Classical Heisenberg spins on the maple-leaf lattice, with J₁, J₁′, J₁″, J₂′ and J₃′

The infinite maple-leaf lattice consists of the integer points (x, y) with x + 3y not divisible by 7, with metric R² = x² + xy + y². Each site has a classical unit vector S in three dimensions, and H = Σ J Sᵢ·Sⱼ, counting each pair once, with couplings labelled by symmetry class.

class | R² | example | pairs per site
1 | 1 | (1,0) to (2,0) | 1
1′ | 1 | (1,0) to (0,1) | 1
1″ | 1 | (0,1) to (1,1) | 1/2
2′ | 3 | (2,0) to (0,1) | 1
3′ | 4 | (0,1) to (2,1) | 1

Bound the ground-state energy per site, E₀, for (J₁, J₁′, J₁″, J₂′, J₃′) = (−6, 1, −3, −1, −3), (−3, −1, 3, 2, 1), (20, −17, 5, 1, −4) and (10, 11, 7, 3, −1).

Decimal bounds are rounded outwards (lower ones down, upper ones up). The field that saturates the spins is rounded up, and gaps come from the printed bounds.

The Luttinger–Tisza method relaxes |S| = 1 on every site to ⟨|S|²⟩ = 1 on average. The energy is then a quadratic form in Fourier modes, so E₀ ≥ min λ(k), where λ is the lowest eigenvalue of Λ = ½ Σ J e^(ik·r), summed over the separations r from one sublattice to another. Here k·r = ux + vy, and the sublattices are those of (0,1), (0,2), (2,0), (2,1), (1,0) and (1,1). The nonzero upper entries are
Λ₁₂ = Λ₅₆ = (1/2)J₁ e^(iv) + (1/2)J₃′ e^(i(2u−2v))
Λ₁₃ = Λ₄₆ = (1/2)J₁′ e^(−iu) + (1/2)J₂′ e^(i(2u−v))
Λ₁₄ = Λ₃₆ = (1/2)J₁ e^(i(−u+v)) + (1/2)J₃′ e^(2iu)
Λ₁₅ = Λ₂₆ = (1/2)J₁′ e^(i(u−v)) + (1/2)J₂′ e^(i(−u+2v))
Λ₁₆ = (1/2)J₁″ e^(iu)
Λ₂₃ = Λ₄₅ = (1/2)J₁′ e^(iv) + (1/2)J₂′ e^(i(−u−v))
Λ₂₄ = Λ₃₅ = (1/2)J₁ e^(−iu) + (1/2)J₃′ e^(2iv)
Λ₂₅ = (1/2)J₁″ e^(i(−u+v))
Λ₃₄ = (1/2)J₁″ e^(iv)

Symmetric points of the zone, with some exact eigenvalues, are:
k₁ = (0°, 0°): (J₁″ − J₁ − J₁′ − J₂′ − J₃′)/2 (×2), (J₁′ + J₂′ − J₁ − J₁″ − J₃′)/2 (×2), (2J₁ − 2J₁′ − J₁″ − 2J₂′ + 2J₃′)/2, (2J₁ + 2J₁′ + J₁″ + 2J₂′ + 2J₃′)/2
k₂ = (51.4°, −25.7°)
k₃ = (85.7°, 17.1°)

For (−6, 1, −3, −1, −3), in terms of each class's mean C = ⟨Sᵢ·Sⱼ⟩, the energy per site is E = −6C₁ + C₁′ − (3/2)C₁″ − C₂′ − 3C₃′ ≥ −25/2. A squared sum of the spins a, b, c, … of a cluster is never negative, and averaging it over the cluster's symmetry images constrains these means. Brackets give the classes of its pairs. Elaborate squares can do better than simple ones, but are listed only where they match the best bound from λ.
On the straight row a (0,1), b (1,1), c (2,1) [bc in class 1′; ab in 1″; ac in 3′], ⟨|b + c − 2a|²⟩ = 6 + 2C₁′ − 4C₁″ − 4C₃′, so L₁ = 3 + C₁′ − 2C₁″ − 2C₃′ ≥ 0.
On the right triangle a (2,0), b (0,1), c (2,1) [ac in 1″; ab in 2′; bc in 3′], ⟨|a − 2b + c|²⟩ = 6 + 2C₁″ − 4C₂′ − 4C₃′, so L₂ = 3 + C₁″ − 2C₂′ − 2C₃′ ≥ 0. So E + 21/2 = L₁ + (1/2)L₂ + 6(1 − C₁) ≥ 0.
In floating point, λ = −21/2, −6.5723, −5.0895 at the symmetric points. The least found is −21/2, at k₁.
Collinear spins at azimuth k·r + φ on the site at r (one φ for each sublattice), with k = (0°, 0°), φ = (0°, 0°, 0°, 0°, 0°, 0°), all at polar angle 90° (as whenever none is given), have C = (1, 1, 1, 1, 1) and E = −21/2. So E₀ = −21/2. Relative to the size of the upper bound, the gaps were 19% (bonds) and 0 (squares).

For (−3, −1, 3, 2, 1), E = −3C₁ − C₁′ + (3/2)C₁″ + 2C₂′ + C₃′ ≥ −17/2.
On (1,0), (0,1), (1,1) [ac in 1; ab in 1′; bc in 1″], ⟨|b + 2c − a|²⟩ = 6 − 4C₁ − 2C₁′ + 4C₁″, so L₃ = 3 − 2C₁ − C₁′ + 2C₁″ ≥ 0.
On a (2,0), b (0,1), c (1,1), d (2,1) [ac in 1; cd in 1′; ad, bc in 1″; ab in 2′; bd in 3′], L₄ = ⟨|2a + b − c + d|²⟩ = 7 − 4C₁ − 2C₁′ + 2C₁″ + 4C₂′ + 2C₃′ ≥ 0.
On a (2,−1), b (1,0), c (0,1), d (2,1) [bc in 1′; ab in 1″; bd in 2′; ac, ad, cd in 3′], L₅ = ⟨|a + 2b + c + d|²⟩ = 7 + 4C₁′ + 4C₁″ + 4C₂′ + 6C₃′ ≥ 0.
On (1,0), (2,0), (0,1) [ab in 1; ac in 1′; bc in 2′], ⟨|2b + c − a|²⟩ = 6 − 4C₁ − 2C₁′ + 4C₂′, so L₆ = 3 − 2C₁ − C₁′ + 2C₂′ ≥ 0. So E + 49/10 = (3/10)L₃ + (7/20)L₄ + (1/20)L₅ + (1/5)L₆ + (3/5)(1 − C₁) ≥ 0.
Here λ = −9/2, −4.5723, −4.2081 at the symmetric points. The least found is −4.7017, at k = (47.1°, 11.1°). A grid of N steps along each reciprocal period misses at most B(2π/N)²/8, where B sums bounds on Λ's second derivatives in those phases. With B = 27/7, the grids N = 8, 64, 8192 (refined only where needed, in interval arithmetic) have the least λ = −4.6999, −4.70165, −4.70165, and so prove E₀ ≥ −5.00, −4.7063, −4.7017, in 10 s. The eigenvector there would need |S|² = (1.247, 0.906, 0.847, 0.847, 0.906, 1.247) on the sublattices.
Coplanar spins with k = (40.6°, 0.4°), φ = (0°, −23.9°, 153.1°, 32.1°, −151°, −174.9°) have C = (0.9571, −0.5786, −0.7277, −0.7636, 0.2352) and E ≤ −4.6762. So −4.7017 ≤ E₀ ≤ −4.6762. The gaps were 82% (bonds), 4.8% (squares) and 0.55% (Luttinger–Tisza). The lower bound used only ⟨|S|²⟩ = 1, so it holds for every mode. The uniform mode has eigenvalue 1/2, so at magnetization M, E ≥ −4.7017 + 5.2017M², and a field h ≥ 10.41, which adds −hM, saturates the spins.

For (20, −17, 5, 1, −4), E = 20C₁ − 17C₁′ + (5/2)C₁″ + C₂′ − 4C₃′ ≥ −89/2.
On (1,0), (2,0), (1,1) [all pairs in class 1], ⟨|a + b + c|²⟩ = 3 + 6C₁, so L₇ = 1 + 2C₁ ≥ 0.
On the sites of L₃, ⟨|2b + c − a|²⟩ = 6 − 2C₁ − 4C₁′ + 4C₁″, so L₈ = 3 − C₁ − 2C₁′ + 2C₁″ ≥ 0.
On a (1,0), b (0,1), c (1,1), d (2,1) [ac in 1; ab, cd in 1′; bc in 1″; ad in 2′; bd in 3′], ⟨|b + c − a − d|²⟩ = 4 − 2C₁ − 4C₁′ + 2C₁″ + 2C₂′ − 2C₃′, so L₉ = 2 − C₁ − 2C₁′ + C₁″ + C₂′ − C₃′ ≥ 0.
On the rhombus a (1,0), b (2,0), c (0,1), d (1,1) [ab, ad, bd in 1; ac in 1′; cd in 1″; bc in 2′], L₁₀ = ⟨|2a + b − c + d|²⟩ = 7 + 10C₁ − 4C₁′ − 2C₁″ − 2C₂′ ≥ 0. So E + 217/8 = (39/8)L₇ + (3/4)L₈ + 4L₉ + (3/2)L₁₀ + (3/2)(1 − C₁′) ≥ 0.
Here λ = −37/2, −26.0971, −26.7949 at the symmetric points. The least found is −26.7949, at k₃. With B = 690/49, the grids N = 8, 64, 8192 have the least λ = −26.7106, −26.7935, −26.7949, and so prove E₀ ≥ −27.8, −26.811, −26.7950, in 0.1 s.
Coplanar spins with k = (85.7°, 17.1°), φ = (0°, 102.9°, 89.7°, −51.4°, −64.6°, 38.2°) have C = (−0.500000, 0.997644, −0.558228, −0.439416, −0.499999) and E ≤ −26.7949. So −26.7950 ≤ E₀ ≤ −26.7949. The gaps were 66% (bonds), 1.2% (squares) and 0.00037% (Luttinger–Tisza, all from the grid and rounding).

For (10, 11, 7, 3, −1), E = 10C₁ + 11C₁′ + (7/2)C₁″ + 3C₂′ − C₃′ ≥ −57/2.
On (1,0), (0,1), (2,1) [ab in 1′; ac in 2′; bc in 3′], ⟨|a + 2b − c|²⟩ = 6 + 4C₁′ − 2C₂′ − 4C₃′, so L₁₁ = 3 + 2C₁′ − C₂′ − 2C₃′ ≥ 0.
On the sites of L₉, ⟨|a + b + c + d|²⟩ = 4 + 2C₁ + 4C₁′ + 2C₁″ + 2C₂′ + 2C₃′, so L₁₂ = 2 + C₁ + 2C₁′ + C₁″ + C₂′ + C₃′ ≥ 0.
On the sites of L₁₀, ⟨|a + b + c + d|²⟩ = 4 + 6C₁ + 2C₁′ + 2C₁″ + 2C₂′, so L₁₃ = 2 + 3C₁ + C₁′ + C₁″ + C₂′ ≥ 0.
On the sites of L₁, ⟨|b + 2c − a|²⟩ = 6 + 4C₁′ − 2C₁″ − 4C₃′, so L₁₄ = 3 + 2C₁′ − C₁″ − 2C₃′ ≥ 0. So E + 149/10 = (3/5)L₁₁ + (2/5)L₁₂ + (16/5)L₁₃ + (1/10)L₁₄ + (28/5)(1 + C₁′) ≥ 0.
Here λ = −17/2, −12.6188, −12.2621 at the symmetric points. The least found is −12.9288, at k = (32.8°, −21.4°). With B = 446/49, the grids N = 8, 64, 8192 have the least λ = −12.9229, −12.9288, −12.9288, and so prove E₀ ≥ −13.63, −12.940, −12.9289, in 10 s. The eigenvector there would need |S|² = (1.243, 0.764, 0.993, 0.993, 0.764, 1.243) on the sublattices.
Coplanar spins with k = (34°, −21°), φ = (0°, −60.6°, 177.7°, −111.3°, 127°, 66.5°) have C = (−0.24401, −0.86709, −0.07211, −0.04382, 0.44379) and E ≤ −12.8057. Noncoplanar spins, optimized in the 36-site cell with periods (−4,6), (5,3) (directions not listed), have C = (−0.26910, −0.87570, −0.04205, 0.01309, 0.39197) and E ≤ −12.8235. So −12.9289 ≤ E₀ ≤ −12.8235. The gaps were 122% (bonds), 16% (squares) and 0.82% (Luttinger–Tisza).